Quantum bond vibrations in an acyclic C₁₂H₁₄ skeleton

In a Su–Schrieffer–Heeger model without Coulomb terms, 12 π electrons in all, each of spin ½, move on 12 carbon atoms, bonded along 1–2–3–4–5–6–7–8, 3–12, 4–11, 5–10, 6–9. The one-electron matrix h has −t on each of the 11 bonds, and each t is the coordinate of its own untruncated oscillator, with the potential (t − 1)²/κ and the quantum ω. In units of an unstrained bond's hopping, κ = 1 and ω = 0.2. Enclose the ground energy E, counted from the free oscillators' zero-point energy.

Bounds are rounded outwards (lower ones down, upper ones up), and both terms of a bond's energy are rounded so as to lower it. The tables' gaps come from the printed numbers.

At t = 1, det(x + h) = (x³ + x² − 2x − 1)(x³ + 2x² − x − 1)(x³ − x² − 2x + 1)(x³ − 2x² − x + 1). The occupied Hückel levels are −2.247, −1.802, −1.247, −0.802, −0.555, −0.445, which give −14.196. A Lewis structure that doubles 1–2, 3–12, 4–11, 5–10, 6–9, 7–8, at t = 2, gives E ≤ −6·3 = −18.

At any geometry the electrons' energy is at least −tr|X|, with X = h − μ, and tr|X| ≤ tr(A + XA⁻¹X)/2 for every matrix A > 0. That is quadratic in the t's, so H lies above a set of softened harmonic oscillators. For μ = 0 and a diagonal A, each atom adds −A/2. A bond gains −ct², with c the mean of 1/A on its two atoms, and its ground energy is −c/(1 − κc) + (ω/2)(√(1 − κc) − 1).
A = 2.4, as in McClelland's bound, gives E ≥ −12·1.2 − 11(0.7143 + 0.0237) = −22.518. Better, take A = 1.8 on the six atoms with one bond, 2.5 on the two atoms with two bonds and 2.9 on the four atoms with three bonds:
two bonds of type 1–2: c = 43/90, 1 − κc = 47/90, energy −0.9149 − 0.0278
four bonds of type 1–3: c = 235/522, 1 − κc = 287/522, energy −0.8189 − 0.0259
two bonds of type 2–3: c = 54/145, 1 − κc = 91/145, energy −0.5935 − 0.0208
three bonds of type 3–3: c = 10/29, 1 − κc = 19/29, energy −0.5264 − 0.0191
So E ≥ −(6·1.8 + 2·2.5 + 4·2.9)/2 − 2·0.9427 − 4·0.8448 − 2·0.6143 − 3·0.5455 = −21.8297.

From above, relaxing the bonds to t = 1 + κp, with p the bond order, moves the levels to −3.41, −2.90, −2.24, −1.66, −1.27, −1.07, at an elastic cost of 5.538. From the unrounded levels, that determinant gives E ≤ −19.573, and mixing in states with one phonon and one electron–hole pair gives E ≤ −19.633 (20 ms). The unrounded levels' HOMO–LUMO gap goes from 0.890 to 2.145. The tables give upper minus lower bound relative to the upper bound's gain over Hückel, here 5.437. The choice A = |X|, with μ at the Fermi level, makes the inequality exact at one geometry. At the relaxed one its diagonal is 1.85, 2.26, 2.50, 2.49, 2.49, 2.50, 2.26, 1.85, 1.72, 1.73, 1.73, 1.72. The first two rows are worked above, and each later bound is a separate certificate with a full matrix A.
A | E ≥ | gap
a number | −22.518 | 53%
by number of bonds | −21.8297 | 40%
|X| with every t ≈ 1.64 | −23.090 | 64%
|X| at the relaxed geometry | −19.923 | 5.3%
optimized (7 ms) | −19.919 | 5.3%

At the relaxed geometry the comparison potential touches the true one and is convex, so for classical nuclei that geometry is the global minimum (to 10⁻⁶ in energy). The optimized A leaves frequencies of 0.58, 0.59, 0.61, 0.63, 0.66, 0.67, 0.73, 0.75, 0.78, 0.79, 0.80 times ω. Against the determinant it loses 0.346, 1.2% of that in the potential's minimum and 98.8% in zero-point energy, while the phonon admixture gains 0.060. Uncertified:
bonds | Hückel p | relaxed t | mean t in the lower bound
1–2, 7–8 | 0.91 | 1.95 | 1.93
2–3, 6–7 | 0.41 | 1.31 | 1.31
3–4, 4–5, 5–6 | 0.38 | 1.29 | 1.30
3–12, 6–9 | 0.83 | 1.90 | 1.88
4–11, 5–10 | 0.84 | 1.91 | 1.88

one change | range of relaxed t | E ≥, relaxed A | E ≥, optimized A | E ≤ | gap
ω = 0.03 | as above | −19.627 | −19.626 | −19.583 | 0.80%
ω = 0.3 | as above | −20.097 | −20.088 | −19.660 | 7.8%
ω = 0.5 | as above | −20.446 | −20.422 | −19.710 | 13%
ω = 1 | as above | −21.319 | −21.226 | −19.817 | 25%
κ = 0.1 | 1.04 to 1.09 | −14.770 | −14.769 | −14.725 | 8.3%
κ = 0.2 | 1.07 to 1.18 | −15.342 | −15.341 | −15.258 | 7.8%
κ = 0.3 | 1.10 to 1.28 | −15.913 | −15.912 | −15.795 | 7.3%
κ = 1.2 | 1.33 to 2.15 | −21.075 | −21.070 | −20.751 | 4.9%
κ = 1.5 | 1.39 to 2.44 | −22.809 | −22.804 | −22.442 | 4.4%